Ground-state phase diagram of the hard-core lattice gas on the square lattice

The infinite square lattice consists of the integer points (x, y), with metric R² = x² + y². Each site has an occupation n = 0 or 1, and H = Σ V nᵢnⱼ − Σ μ nᵢ, counting each pair once, with couplings labelled by symmetry class. No two particles may form a pair of class 1, 2, 3, 4 or 5.

class | R² | example | pairs per site
1 | 1 | (0,0) to (1,0) | 2
2 | 2 | (0,0) to (1,1) | 2
3 | 4 | (0,0) to (2,0) | 2
4 | 5 | (0,0) to (2,1) | 4
5 | 8 | (0,0) to (2,2) | 2
6 | 9 | (0,0) to (3,0) | 2
8 | 13 | (0,0) to (3,2) | 4
9 | 16 | (−3,0) to (1,0) | 2

Bound the ground-state energy per site, E₀, for all real V₆, V₈, V₉ and μ.

With spatial averages θ = ⟨n⟩ and P = ⟨nᵢnⱼ⟩, the energy per site is E = −μθ + 2V₆P₆ + 4V₈P₈ + 2V₉P₉. An inequality that holds in every state of a small cluster can be averaged over all the cluster's symmetry images. That makes it a linear constraint on these moments in any configuration, periodic or not. Below, a, b, c, … are the values on a cluster's sites, in order, and brackets give the classes of their pairs.

On the 4-site cluster a (−3,0), b (0,0), c (1,0), d (0,2) [bc, bd, cd excluded; ab in class 6; ad in 8; ac in 9], the integer N = b+c+d−a has ⟨N⟩ = 2θ and ⟨N²⟩ = 4θ − 2P₆ − 2P₈ − 2P₉, so N(N−1) ≥ 0 gives L₁ = θ − P₆ − P₈ − P₉ ≥ 0.
On the 5-site cluster a (0,−2), b (−3,0), c (0,0), d (1,0), e (0,2) [ac, ad, cd, ce, de excluded; bc in 6; ab, be in 8; ae, bd in 9], L₂ = ⟨ae(1−b) + b(1−a)(1−c)(1−d)(1−e)⟩ = θ − P₆ − 2P₈ ≥ 0.
On a (0,−1), b (1,−1), c (−1,0), d (0,0), e (1,0), f (2,0), g (−1,1), k (0,1), l (1,1), m (2,1), o (0,2), p (1,2), r (2,2), add these lines, whose means follow the arrows:
  2r − (a + b + c + d + e + f + g + k + l + m + o + p) → −10θ
  ao + bp + cf + gm → 4P₆
  −2(ar + cr) → −4P₈
  ap + bo + cm + fg − 2(br + gr) → 0, in a further class 7, with R² = 10
Over 26 allowed states the least sum is −1, so L₃ = 1 − 10θ + 4P₆ − 4P₈ ≥ 0.
On a (0,−1), b (1,−1), c (−1,0), d (0,0), e (1,0), f (2,0), g (−1,1), k (0,1), l (1,1), m (2,1), o (3,1), p (0,2), r (1,2), s (2,2), t (1,3), add:
  3s − (b + d + e + f + g + k + l + m + o + p + r + t) → −9θ
  br + et + gm + ko → 4P₆
  −4(as + cs) → −8P₈
  bt + go → 2P₉
  bp + do + dt + fg + ft + op − 3(bs + gs) → 0, in class 7
Over 42 allowed states the least sum is −1, so L₄ = 1 − 9θ + 4P₆ − 8P₈ + 2P₉ ≥ 0.
On a (0,−1), b (1,−1), c (2,−1), d (−1,0), e (0,0), f (1,0), g (2,0), k (3,0), l (−1,1), m (0,1), o (1,1), p (2,1), r (3,1), s (0,2), t (1,2), u (2,2), add:
  d + k + l + r − 2(a + b + c + e + f + g + m + o + p + s + t + u) → −20θ
  3(as + cu) + 2bt − (dg + ek + lp + mr) → 4P₆
  2(au + cs) − (ar + cl + du + ks) → 0, in class 8
  −4(dk + lr) → −8P₉
  2(at + bs + bu + ct) − (ak + cd + dp + er + gl + km + lu + rs) → 0, in class 7
Over 50 allowed states the least sum is −2, so L₅ = 1 − 10θ + 2P₆ − 4P₉ ≥ 0.
On the sites of L₅, add:
  d + k + l + r − 2(a + b + c + e + f + g + m + o + p + s + t + u) → −20θ
  2(as + bt + cu) − (dg + ek + lp + mr) → 2P₆
  2(au + cs) → 4P₈
  −4(dk + lr) → −8P₉
  2(at + bs + bu + ct) − (ak + cd + dp + er + gl + km + lu + rs) → 0, in class 7
Over 50 allowed states the least sum is −2, so L₆ = 1 − 10θ + P₆ + 2P₈ − 4P₉ ≥ 0.
On a (0,−1), b (1,−1), c (2,−1), d (−1,0), e (0,0), f (1,0), g (2,0), k (3,0), l (−1,1), m (0,1), o (1,1), p (2,1), r (3,1), s (−1,2), t (0,2), u (1,2), v (2,2), w (3,2), β (0,3), γ (1,3), ζ (2,3), add:
  −(e + f + g + m + o + p + t + u + v) → −9θ
  −(aβ + bγ + cζ + dk + lr + sw) → −6P₉
Over 146 allowed states the least sum is −1, so L₇ = 1 − 9θ − 6P₉ ≥ 0.
On a (1,−2), b (−1,−1), c (0,−1), d (1,−1), e (2,−1), f (3,−1), g (−1,0), k (0,0), l (1,0), m (2,0), o (3,0), p (−1,1), r (0,1), s (1,1), t (2,1), u (3,1), v (−1,2), w (0,2), β (1,2), γ (2,2), ζ (3,2), η (0,3), κ (1,3), ξ (2,3), add:
  −2(k + l + m + r + s + t + w + γ) → −16θ
  bv + fζ − 2dβ → 0, in class 6
  −2(aβ + bf + cη + dκ + eξ + go + pu + vζ) → −16P₉
  2(bw + fγ) − 2(cβ + eβ) → 0, in class 7
Over 284 allowed states the least sum is −2, so L₈ = 1 − 8θ − 8P₉ ≥ 0.

These, with the obvious P₆ ≥ 0, P₈ ≥ 0 and P₉ ≥ 0, enclose a polytope with 10 vertices. As E is linear, its least value at a vertex bounds E₀ from below.

vertex | k with Lₖ = 0 | θ | P₆ | P₈ | P₉ | E
I | 1, 2 | 0 | 0 | 0 | 0 | 0
II | 1, 2, 6, 7 | 1/9 | 1/9 | 0 | 0 | (2V₆ − μ)/9
III | 2, 3, 4, 5, 6, 7 | 1/9 | 1/18 | 1/36 | 0 | (V₆ + V₈ − μ)/9
IV | 3, 5, 6 | 1/10 | 0 | 0 | 0 | −μ/10
V | 3, 4 | 1/11 | 0 | 1/44 | 0 | (V₈ − μ)/11
VI | 1, 7, 8 | 1/12 | 1/24 | 0 | 1/24 | (V₆ + V₉ − μ)/12
VII | 1, 2, 3, 4, 5, 7, 8 | 1/12 | 0 | 1/24 | 1/24 | (2V₈ + V₉ − μ)/12
VIII | 5, 6, 7, 8 | 1/12 | 0 | 0 | 1/24 | (V₉ − μ)/12
IX | 2, 4 | 1/13 | 0 | 1/26 | 0 | (2V₈ − μ)/13
X | 1, 8 | 1/16 | 0 | 0 | 1/16 | (2V₉ − μ)/16

Periodic structures realize these:
I: the empty lattice.
II: particles only at (0,0), with periods (3,0), (0,3) (9-site 3×3 cell).
III: particles only where 3x − y ≡ 0 mod 9 (9-site cell).
IV: particles only where 3x − y ≡ 0 mod 10 (10-site √10×√10 cell).
V: particles only where 3x − y ≡ 0 mod 11 (11-site cell).
VI: particles only where 4x + 3y ≡ 0 mod 12 (12-site cell).
VII: particles only where 3x + 2y ≡ 0 mod 12 (12-site cell).
VIII: particles only where 3x − y ≡ 0 mod 12 (12-site cell).
IX: particles only where 3x + 2y ≡ 0 mod 13 (13-site √13×√13 cell).
X: particles only at (0,0), with periods (4,0), (0,4) (16-site 4×4 cell).

As all 10 are realized, the bound is always exact. A realized vertex is a ground state wherever no adjacent vertex (in brackets) is lower, for example:
VIII: 8V₆ ≥ 3V₉ + μ (II), 4V₆ + 4V₈ ≥ 3V₉ + μ (III), 5V₉ + μ ≤ 0 (IV), V₆ ≥ 0 (VI), V₈ ≥ 0 (VII), 2V₉ + μ ≥ 0 (X).
IX: μ ≥ 2V₈ (I), 13V₆ ≥ 5V₈ + 4μ (III), 9V₈ + 2μ ≤ 0 (V), 2V₈ + 13V₉ ≥ μ (VII).
X: μ ≥ 2V₉ (I), 4V₆ ≥ 2V₉ + μ (VI), 8V₈ ≥ 2V₉ + μ (VII), 2V₉ + μ ≤ 0 (VIII).

The last table starts from the box in which each moment has its own range, and admits the Lₖ by cluster size. It counts the region's vertices and those that a structure realizes. The searches whose results were kept took 0.5 s, with candidate clusters and inequalities already listed.

inequalities | vertices | realized | relative volume
none | 16 | 1 | 436000
up to 4 sites | 5 | 1 | 18200
up to 5 sites | 6 | 1 | 13600
up to 13 sites | 6 | 3 | 1.79
up to 15 sites | 8 | 6 | 1.78
up to 16 sites | 9 | 7 | 1.04
up to 21 sites | 9 | 8 | 1.01
up to 24 sites | 10 | 10 | 1.00